Casimir bounds for a Heisenberg magnet on an infinite decorated chain of three sites per cell

Site i has spin sᵢ and spin vector Sᵢ (ħ = 1). H is the sum of h over all shifts of the site numbers by multiples of 3. Enclose the ground-state energy per cell, e₀, for
  (a) h = 3S₁·S₂ + S₂·S₃ + S₂·S₄ + 3S₂·S₆ + S₃·S₄, with all spins 1/2
  (b) h = 4S₁·S₂ + 4S₂·S₃ + 4S₂·S₄ + S₂·S₆ + S₃·S₄, with spin 1 on sites 1 and 2; 1/2 on site 3
  (c) h = 2S₁·S₂ + S₂·S₃ + 2S₂·S₄ + 2S₂·S₆ − S₃·S₄, with spin 1/2 on sites 1 and 2; 1 on site 3

Bounds are rounded outwards (lower ones down, upper ones up). Percentages come from the rounded numbers as printed.

(a) Giving each term its own lowest eigenvalue, e₀ ≥ −27/4. Larger blocks can do better, and the addition of angular momenta solves some of them. Translates of a term count as the same term.

If the spins of two groups of sites add up to p ≥ q, the scalar product of their spin vectors is at least −q(p + 1). Allowing stars (a site with some of its neighbours), write h as the sum of the left sides in
  (1/2)S₄·(S₃ + S₅) ≥ −(1/2)·(1/2)·2 = −1/2
  (3/2)S₂·(S₁ + S₆) ≥ −(3/2)·(1/2)·2 = −3/2
  S₂·(S₁ + S₃ + S₄ + S₆) ≥ −(1/2)·3 = −3/2
  (1/2)S₆·(S₂ + S₇) ≥ −1/2
The shared terms add up: 1/2 + 1/2 = 1 for S₃·S₄; 1/2 + 3/2 + 1 = 3 for S₁·S₂; 3/2 + 1 + 1/2 = 3 for S₂·S₆. So e₀ ≥ −4.

Over all pairs of a group with total spin S, Σ Sᵢ·Sⱼ = [S(S+1) − Σ sᵢ(sᵢ+1)]/2. Allowing fully connected groups, write h as the sum of the left sides in
  3S₂·(S₁ + S₆) ≥ −3·(1/2)·2 = −3
  S₂·S₃ + S₂·S₄ + S₃·S₄ ≥ (3/4 − 3·(3/4))/2 = −3/4
So e₀ ≥ −15/4 = −3.75. Allowing bipartite blocks (two groups with every bond between them) gains nothing.

For an upper bound, take the state, repeated every three sites, with
  S₁ + S₆ (spin 1) and S₂ coupled to spin 1/2 up, with scalar product −1 and ⟨S₁ᶻ⟩ = ⟨S₆ᶻ⟩ = 1/3, ⟨S₂ᶻ⟩ = −1/6
In a group of sites at its largest spin p, Sᵢ acts as sᵢ/p times the group's spin, and an inner bond gives sᵢsⱼ. The moments follow from a rule: if spins p and q are coupled to total spin S with Sᶻ = S, the first has the mean z component [S(S+1) + p(p+1) − q(q+1)]/(2S + 2). A bond between separate factors of the state gives ⟨Sᵢᶻ⟩⟨Sⱼᶻ⟩. This gives ⟨h⟩ = 3·(−1/2) + (−1/6)·(1/3) + (−1/6)·(1/3) + 3·(−1/2) + (1/3)·(1/3) = −3.

Hence −3.75 ≤ e₀ ≤ −3, a gap of 25% of the trial energy's depth below the spectrum's mean (at 0). A ring of 12 sites gives −3.394 (uncertified).

(b) Term by term, e₀ ≥ −22.

Allowing stars, write h as the sum of the left sides in
  (1/2)S₄·(S₂ + S₃ + S₅) ≥ −(1/2)·1·(7/2) = −7/4
  (5/2)S₂·(S₁ + S₃ + S₄) ≥ −(5/2)·1·(7/2) = −35/4
  S₂·(S₁ + S₃ + S₄ + S₆) ≥ −1·4 = −4
  (1/2)S₃·(S₂ + S₄) ≥ −(1/2)·(1/2)·3 = −3/4
Here 1/2 + 5/2 + 1 = 4 for S₂·S₄, S₁·S₂; 1/2 + 1/2 = 1 for S₃·S₄; 5/2 + 1 + 1/2 = 4 for S₂·S₃. So e₀ ≥ −61/4 = −15.25.

Allowing fully connected groups, write h as the sum of the left sides in
  (1/2)S₄·(S₃ + S₅) ≥ −(1/2)·1·(5/2) = −5/4
  (5/2)S₂·(S₁ + S₃ + S₄) ≥ −35/4
  S₂·(S₁ + S₃ + S₄ + S₆) ≥ −4
  (1/2)[S₂·S₃ + S₂·S₄ + S₃·S₄] ≥ (1/2)(3/4 − 2·2 − 3/4)/2 = −1
Here 1/2 + 1/2 = 1 for S₃·S₄; 1/2 + 5/2 + 1 = 4 for S₁·S₂; 5/2 + 1 + 1/2 = 4 for S₂·S₃, S₂·S₄. So e₀ ≥ −15. Allowing bipartite blocks gains nothing.

For an upper bound, take the state, repeated every six sites, with
  S₁ + S₃ + S₄ + S₆ (spin 3) and S₂ + S₅ (spin 2) coupled to spin 1 up, with scalar product −8 and ⟨S₁ᶻ⟩ = ⟨S₄ᶻ⟩ = 2/3, ⟨S₂ᶻ⟩ = ⟨S₅ᶻ⟩ = −1/2, ⟨S₃ᶻ⟩ = ⟨S₆ᶻ⟩ = 1/3
Two cells give e₀ ≤ [4·(−4/3) + 4·(−2/3) + 4·(−4/3) − 2/3 + 1/2 + 4·(−4/3) + 4·(−2/3) + 4·(−1/2)·(2/3) + (−1/2)·(1/3) + (1/3)·(2/3)]/2 = −205/18 ≤ −11.3888.

Hence −15 ≤ e₀ ≤ −11.3888, a gap of 32% of the trial energy's depth below the spectrum's mean (at 0). A ring of 9 sites gives −13.451.

(c) Term by term, e₀ ≥ −13/2.

Allowing stars, write h as the sum of the left sides in
  −S₃·S₄ ≥ −1/2
  S₂·(S₁ + S₄ + S₆) ≥ −(1/2)·3 = −3/2
  S₂·(S₁ + S₃ + S₄ + S₆) ≥ −(1/2)·4 = −2
Here 1 + 1 = 2 for S₁·S₂, S₂·S₄, S₂·S₆. So e₀ ≥ −4. Allowing fully connected groups gains nothing. Allowing bipartite blocks gains nothing.

For an upper bound, take the state, repeated every six sites, with
  S₄ + S₆ + S₇ + S₉ (spin 3) and S₂ + S₅ (spin 1) coupled to spin 2 up, with scalar product −4 and ⟨S₂ᶻ⟩ = ⟨S₅ᶻ⟩ = −1/3, ⟨S₄ᶻ⟩ = ⟨S₇ᶻ⟩ = 4/9, ⟨S₆ᶻ⟩ = ⟨S₉ᶻ⟩ = 8/9
Two cells give e₀ ≤ [2·(4/9)·(−1/3) + (−1/3)·(8/9) + 2·(−1/3) + 2·(−2/3) − (8/9)·(4/9) + 2·(−1/3) − 2/3 + 2·(−1/3) + 2·(−2/3) − 1/2]/2 = −1105/324 ≤ −3.4104.

Hence −4 ≤ e₀ ≤ −3.4104, a gap of 17% of the trial energy's depth below the spectrum's mean (at 0). A ring of 9 sites gives −3.810.